Choosing moments to bound the energy of a C₁₁H₁₁ radical with one hexagon in the Pariser–Parr–Pople model

The molecule is C₁₁H₁₁, with the SMILES [CH2]C1=CC(=C)C(=C)C(=C)C1=C. Its 11 carbons, numbered in that order, have one π orbital each, and the 11 bonds are 1–2–3–4–5, 6–7, 8–9, 10–11, 2–10, 4–6, 6–8 and 8–10. The Hamiltonian is H = −t Σ hᵢⱼ + U Σ nᵢ↑nᵢ↓ + Σ Vᵢⱼ(nᵢ − 1)(nⱼ − 1), where hᵢⱼ = Σσ (c†ᵢσ cⱼσ + h.c.) hops along a bond. Here t = 2.4 eV and U = 11.26 eV. The geometry is idealized as flat, with bonds of 1.4 Å, regular rings and radial bonds from the rings. The last sum has each pair of atoms once. At r Å apart, Vᵢⱼ is Ohno's form U/√(1 + (Ur/14.4)²) rounded to 0.01 eV, which at the shortest distances gives 7.59 eV at 1.40 Å, 5.25 eV at 2.425 Å and 4.68 eV at 2.80 Å.

E₀ is the lowest energy of this finite lattice model with 11 π electrons. Which of 11 families of constraints raise a lower bound on it most cheaply?

Bounds are rounded outwards (lower ones down, upper ones up), and in the table of candidates, shares between 1.5% and 2% are rounded down. Unless stated otherwise, gaps and percentages come from the printed numbers.

The Hückel levels are ±5.676, ±3.883, ±3.526, ±1.483, ±1.196 and 0 eV, so 11 free electrons leave an open shell, with one in the orbital at 0 eV, at a total of −31.53 eV. With the interaction, the best determinant found gives E₀ ≤ −20.908 eV, and a Lanczos vector of spin 1/2 over 213,444 determinants gives E₀ ≤ −22.392 eV. Their difference, 1.484 eV, serves as the correlation energy.

A ground state chosen with total Sᶻ = ½ makes the matrix ⟨A†B⟩ positive semidefinite for A, B in any list of operators, and has ⟨A†(Σnᵢ − 11)⟩ = ⟨A†(Sᶻ − ½)⟩ = 0, so the least ⟨H⟩ under these conditions is a lower bound. The first list has 1, cᵢσ, nᵢ, nᵢ↑nᵢ↓, cᵢ↑cᵢ↓, the spins Sᵢ and their adjoints. Averaging over particle–hole conjugation and the symmetry (1↔5, 2↔4, 6↔10, 7↔11) leaves 258 unknown moments, and the bound is −31.530 eV, which up to rounding is no better than dropping the interaction. No state has the optimal moments found. They make atom 6 empty, single and double with probabilities p₀ = 0.000, p₁ = 1.000 and p₂ = 0.000, for which Cauchy–Schwarz limits √(⟨h₄₆⟩² + ⟨h₆₇⟩² + ⟨h₆₈⟩²) to √(8p₁)(√p₀ + √p₂) = 0.00, yet they have √(0.743² + 1.676² + 0.776²) = 1.99.

At atom 2 the equations of motion are
  [c₂↑, H] = −2.4c₁↑ − 2.4c₃↑ − 2.4c₁₀↑ + 11.26n₂↓c₂↑ + φc₂↑,
  [n₂↓c₂↑, H] = 11.26n₂↓c₂↑ + φn₂↓c₂↑ − 2.4(n₂↓c₁↑ − S⁻₂c₁↓ + c†₁↓c₂↑c₂↓) − 2.4(n₂↓c₃↑ − S⁻₂c₃↓ + c†₃↓c₂↑c₂↓) − 2.4(n₂↓c₁₀↑ − S⁻₂c₁₀↓ + c†₁₀↓c₂↑c₂↓),
where φ = 7.59(n₁ − 1) + 7.59(n₃ − 1) + 7.59(n₁₀ − 1) + 5.25(n₄ − 1) + … is the potential of the other atoms.
They suggest some of these 11 candidates, each taken together with adjoints, spin-rotated images and i ↔ j:
- Hubbard operators: nᵢ↓cᵢ↑ on the 11 atoms
- bond hops: c†ᵢσ cⱼσ′ on the 11 bonds
- bond pairs: cᵢσ cⱼσ′ on the 11 bonds
- spin-dressed electrons: Sᶻᵢcⱼ↑ + S⁻ᵢcⱼ↓ on the 11 bonds
- charge-dressed electrons: nᵢcⱼ↑ on the 11 bonds
- spin-3/2 operators: S⁺ᵢcⱼ↓ on the 11 bonds
- assisted hops: Σσ (nᵢ,−σ − ½)c†ᵢσ cⱼσ on the 11 bonds
- distant charge dressings: nᵢcₖ↑ on the 16 pairs i, k two bonds apart
- distant pair dressings: c†ₖ↓cᵢ↑cᵢ↓ on the 16 pairs i, k two bonds apart
- two-site density matrices: ρ ⪰ 0 on the 11 bonds
- three-site density matrices: ρ ⪰ 0 on the 16 connected triples

Each round tries every candidate left. The table gives the share of the remaining gap that it closes, and in brackets the moments that it adds. Of those that close at least 2% and a third of the round's largest share, the best per added moment is kept. A row ends when its family is kept. We stop after six rounds. Figures for sets whose bounds aren't printed use unrounded values.

candidate | round 1 | round 2 | round 3 | round 4 | round 5 | round 6
Hubbard operators | 55% (89) | 43% (71)
bond hops | 79% (374) | 72% (362) | 58% (362)
bond pairs | 34% (152) | 10% (140) | 0% (140) | 7% (113) | 19% (113)
spin-dressed electrons | 0% (242) | 31% (224) | 20% (324) | 33% (283)
charge-dressed electrons | 44% (226) | 27% (208) | 43% (308) | 21% (283) | 32% (446) | 25% (446)
spin-3/2 operators | 0% (357) | 3% (339) | 1% (439) | 1.7% (389) | 3% (527) | 2% (527)
assisted hops | 31% (332) | 16% (314) | 8% (314) | 3% (493) | 15% (484) | 8% (484)
distant charge dressings | 5% (397) | 10% (397) | 32% (495) | 12% (459) | 12% (768) | 9% (768)
distant pair dressings | 3% (377) | 2% (377) | 7% (505) | 3% (505) | 1% (814) | 3% (778)
two-site density matrices | 29% (18)
three-site density matrices | 52% (751) | 33% (733) | 22% (708) | 10% (608) | 25% (542) | 11% (526)

round | added | moments | largest block | seconds for the kept set | E₀ ≥ | gap/correlation energy
1 | two-site density matrices | 276 | 14 | 0.5 | −28.910 | 439%
2 | Hubbard operators | 347 | 14 | 0.6 | −26.090 | 249%
3 | bond hops | 709 | 26 | 1.8 | −23.937 | 104%
4 | spin-dressed electrons | 992 | 26 | 3.3 | −23.425 | 70%
5 | bond pairs | 1105 | 26 | 3.1 | −23.233 | 57%
6 | charge-dressed electrons | 1551 | 38 | 6.2 | −23.026 | 43%

The spin-dressed electrons work together with the two-site density matrices: they raise the bound by under 0.001 eV in round 1, but by 2.046 eV in round 2. Once the bond hops are in, the gain from charge-dressed electrons falls from 1.604 eV to 0.323 eV. Leaving one family out of the final set multiplies its gap by 1.02 (two-site density matrices), 1.26 (Hubbard operators), 2.4 (bond hops), 1.91 (spin-dressed electrons), 1.11 (bond pairs) and 1.33 (charge-dressed electrons).

Here are some uncertified moments of the optima found, beside the symmetry-averaged trial state's. Spin correlations are left out where the energy needn't fix them yet.

moment | round 1 | round 2 | round 6 | trial state
⟨n₁↑n₁↓⟩ | 0.075 | 0.106 | 0.119 | 0.129
⟨n₂↑n₂↓⟩ | 0.090 | 0.206 | 0.200 | 0.199
⟨n₃↑n₃↓⟩ | 0.057 | 0.165 | 0.156 | 0.152
⟨n₆↑n₆↓⟩ | 0.083 | 0.204 | 0.196 | 0.194
⟨n₇↑n₇↓⟩ | 0.083 | 0.146 | 0.145 | 0.155
⟨h₁₂⟩ | 1.254 | 1.316 | 1.328 | 1.395
⟨h₂₃⟩ | 1.163 | 1.113 | 1.056 | 1.013
⟨h₂,₁₀⟩ | 0.931 | 0.802 | 0.748 | 0.662
⟨h₆₇⟩ | 1.481 | 1.529 | 1.539 | 1.615
⟨h₆₈⟩ | 0.925 | 0.828 | 0.766 | 0.687
⟨S₁·S₂⟩ | – | – | −0.292 | −0.309
⟨S₂·S₃⟩ | – | – | −0.192 | −0.174
⟨S₂·S₁₀⟩ | – | – | −0.086 | −0.066
⟨S₆·S₇⟩ | – | – | −0.364 | −0.386

The mean occupations per one-electron orbital, each rounded on its own, are:

level | round 1 | round 2 | round 6 | trial state
−5.676 | 1.989 | 1.996 | 1.977 | 1.971
−3.883 | 1.986 | 1.989 | 1.960 | 1.947
−3.526 | 1.992 | 1.986 | 1.958 | 1.947
−1.483 | 1.983 | 1.856 | 1.839 | 1.851
−1.196 | 1.988 | 1.823 | 1.819 | 1.859
0.000 | 1.000 | 1.000 | 1.000 | 1.000
1.196 | 0.012 | 0.177 | 0.181 | 0.141
1.483 | 0.017 | 0.144 | 0.161 | 0.149
3.526 | 0.008 | 0.014 | 0.042 | 0.053
3.883 | 0.015 | 0.011 | 0.040 | 0.053
5.676 | 0.011 | 0.004 | 0.023 | 0.029

With the multipliers checked in interval arithmetic, the families kept give −23.026 ≤ E₀ ≤ −22.392 eV. For the plain Hubbard model on the same graph, in units of t, here is the bracket with the first list and Hubbard operators, and the share of it that one more family closes.

model | Hubbard, U = 1t | Hubbard, U = 2t | Hubbard, U = 4t
E₀ ≤ | −10.714 | −8.763 | −6.060
E₀ ≥ | −10.889 | −9.249 | −6.994
bond hops | 0% | 0.1% | 3%
bond pairs | 0% | 0% | 0%
spin-dressed electrons | 62% | 62% | 59%
charge-dressed electrons | 28% | 20% | 18%
spin-3/2 operators | 2% | 1% | 1%
assisted hops | 0% | 0% | 0%
distant charge dressings | 17% | 10% | 4%
distant pair dressings | 12% | 6% | 2%
two-site density matrices | 0% | 0% | 0%
three-site density matrices | 9% | 9% | 10%